Handy–Bessis bounds for a symmetric top in the potential 5 cos²θ + 20 cos³θ − 3 cos⁴θ, with M = 1 and K = 2

A symmetric top, whose axis is at an angle θ to a field, has H = J² + V with V = 5 cos²θ + 20 cos³θ − 3 cos⁴θ. Energies are in units of the rotational constant B, and leave out the constant (A − B)K². The angular momentum is M = 1 about the field and K = 2 about the axis, and J is not truncated. Bound the lowest level of this sector, E₀.

Bounds, including derived ones, are rounded outwards (lower ones down, upper ones up). Widths and widening factors come from the printed numbers, and keep two significant digits.

Let z = cos θ, with a prime for d/dz. The lowest state has no node, so μₜ = ∫zᵗ Gψ dz, with G = (1 − z)^(1/2) (1 + z)^(3/2), are the moments of a positive measure. For a test function Gh, (H − E)Gh = GR with
  R = (z² − 1)h″ + (6z − 2)h′ + (−3z⁴ + 20z³ + 5z² + 6 − E)h.
At E = E₀, ∫GRψ dz = 0. Taking h = zᵗ gives
  −3μₜ₊₄ + 20μₜ₊₃ + 5μₜ₊₂ + [(t + 2)(t + 3) − E]μₜ − 2tμₜ₋₁ − t(t − 1)μₜ₋₂ = 0
With μ₀ = 1, in terms of E, μ₁, μ₂ and μ₃,
  μ₄ = (6 − E + 5μ₂ + 20μ₃)/3
  μ₅ = (114 − 20E + 36μ₁ − 3Eμ₁ + 100μ₂ + 415μ₃)/9
  μ₆ = (2352 − 415E + 684μ₁ − 60Eμ₁ + 2255μ₂ − 9Eμ₂ + 8600μ₃)/27
  μ₇ = (48750 − 8600E + 14058μ₁ − 1245Eμ₁ + 46438μ₂ − 180Eμ₂ + 179035μ₃ − 27Eμ₃)/81

Their Hankel matrix must be positive, also when weighted by 1 − z². For instance,
  μ₂μ₄ − μ₃² = (6μ₂ − Eμ₂ + 5μ₂² + 20μ₂μ₃ − 3μ₃²)/3 ≥ 0
Where that fails, some h has R > 0, which the integral above forbids at E₀. At E = 6.3,
  h = z⁴ − z³ − 0.5z + 0.75
  h′ = 4z³ − 3z² − 0.5
  h″ = 12z² − 6z
  R = −3z⁸ + 23z⁷ − 15z⁶ − 3.5z⁵ + 23.45z⁴ − 19.2z³ − 2.25z² + 3.15z + 0.775
R is positive for −1 < z < 1, with minimum 0.23 at z ≈ −0.231. As h > 0 too, the local energy E + R/h exceeds E, and E₀ > 6.3 (Barta).
At E = 7.6,
  h = z⁶ − 2z⁵ + 3z⁴ − 2z³ − 3.2z + 3.74
  h′ = 6z⁵ − 10z⁴ + 12z³ − 6z² − 3.2
  h″ = 30z⁴ − 40z³ + 36z² − 12z
  R = −3z¹⁰ + 26z⁹ − 44z⁸ + 56z⁷ + 39.4z⁶ − 109.2z⁵ + 17.98z⁴ + 30z³ − 5.3z² − 2.08z + 0.416
R is positive for −1 < z < 1, with minimum 0.0086 at z ≈ 0.240. Also h > 0, so E₀ > 7.6.
At E = 8.7,
  h = z² + 20z − 22
  h′ = 2z + 20
  h″ = 2
  R = −3z⁶ − 40z⁵ + 471z⁴ − 340z³ − 98.7z² + 62z + 17.4
R is positive for −1 < z < 1, with minimum 1.6 at z ≈ 0.676. Here h < 0, so the local energy E + R/h is below E, and E₀ < 8.7.
At E = 7.95,
  h = −z⁴ + z³ + 0.2z² + 1.8z − 2.2
  h′ = −4z³ + 3z² + 0.4z + 1.8
  h″ = −12z² + 6z + 0.4
  R = 3z⁸ − 23z⁷ + 14.4z⁶ + 3.6z⁵ + 9.55z⁴ − 4.95z³ − 2.59z² + 0.49z + 0.29
R is positive for −1 < z < 1, with minimum 0.029 at z ≈ 0.471. Here h < 0, so the local energy E + R/h is below E, and E₀ < 7.95.
The table has the best bounds found as more moments are used, each with an exactly checked h. Diagonalization guides the search for E. The interval's width is relative to the first excitation energy in this sector, E₁ − E₀ ≈ 7.06.

moments up to | matrix size | E₀ | width | seconds
z⁴ | 3 | [−12.1, 28.2] | 5.7 | 0.03
z⁶ | 4 | [−0.1, 8.5] | 1.2 | 0.03
z⁸ | 5 | [6.7, 7.89] | 0.17 | 0.04
z¹⁰ | 6 | [7.63, 7.781] | 0.021 | 0.05
z¹² | 7 | [7.736, 7.7431] | 0.0010 | 0.06
z¹⁴ | 8 | [7.7410, 7.74200] | 1.4×10⁻⁴ | 0.06
z¹⁶ | 9 | [7.741591, 7.741646] | 7.8×10⁻⁶ | 0.07
z²⁰ | 11 | [7.74162588, 7.74162607] | 2.7×10⁻⁸ | 0.1

With moments up to z¹⁰: leaving out the matrix weighted by 1 − z² widens the interval to [−174.3, 8.3], by a factor of 1200.

Perturbation theory about the free top multiplies its lowest state by 1 + h₁ + h₂ + …, with
  h₁ = (−309z − 159z² − 203z³ + 21z⁴)/252
  h₂ = (5747911710z + 9565326690z² + 6608857850z³ + 9717279180z⁴ + 2547232758z⁵ + 1915990650z⁶ − 459147150z⁷ + 22920975z⁸)/9535125600
Its partial sums, of the terms as rounded, compare with the best bounds on E₀ as follows.

order | energy term | sum | (sum − nearer bound)/(E₁ − E₀)
0 and 1 | 68/7 ≈ 9.7143 | 9.7143 | 0.28
2 | ≈ −3.2120 | 6.5023 | −0.18
3 | ≈ 1.6055 | 8.1078 | 0.052
4 | ≈ 0.0653 | 8.1731 | 0.061
5 | ≈ −1.0127 | 7.1604 | −0.082
6 | ≈ 0.6625 | 7.8229 | 0.012

Let E* be the lowest level for M = 2. With test functions (1 + z)² h,
  R = (z² − 1)h″ + (6z − 4)h′ + (−3z⁴ + 20z³ + 5z² + 6 − E)h
  −3μₜ₊₄ + 20μₜ₊₃ + 5μₜ₊₂ + [(t + 2)(t + 3) − E]μₜ − 4tμₜ₋₁ − t(t − 1)μₜ₋₂ = 0
  μ₄ = (6 − E + 5μ₂ + 20μ₃)/3
  μ₅ = (108 − 20E + 36μ₁ − 3Eμ₁ + 100μ₂ + 415μ₃)/9
  μ₆ = (2232 − 415E + 648μ₁ − 60Eμ₁ + 2255μ₂ − 9Eμ₂ + 8600μ₃)/27
At E = 10.56,
  h = z⁶ − 10z⁵ + 21z⁴ − 10z³ + 3z² − 22.7z + 18.5
  h′ = 6z⁵ − 50z⁴ + 84z³ − 30z² + 6z − 22.7
  h″ = 30z⁴ − 200z³ + 252z² − 60z + 6
  R = −3z¹⁰ + 50z⁹ − 258z⁸ + 400z⁷ − 42.56z⁶ − 400.3z⁵ + 335.74z⁴ − 73.9z³ − 11.18z² + 3.312z + 0.44
R is positive for −1 < z < 1, with minimum 0.056 at z ≈ 0.436. Also h > 0, so E* > 10.56.
At E = 11.1,
  h = −z⁴ − 10z³ + 10z² + 20z − 19.66
  h′ = −4z³ − 30z² + 20z + 20
  h″ = −12z² − 60z + 20
  R = 3z⁸ + 10z⁷ − 235z⁶ + 90z⁵ + 478.08z⁴ − 466.2z³ + 122.7z² − 2z + 0.266
R is positive for −1 < z < 1, with minimum 0.26 at z ≈ 0.00856. Here h < 0, so the local energy E + R/h is below E, and E* < 11.1.
Moments up to z²⁰ put E* in [10.65550440, 10.65550448], and E* − E₀ in [2.91387833, 2.91387860].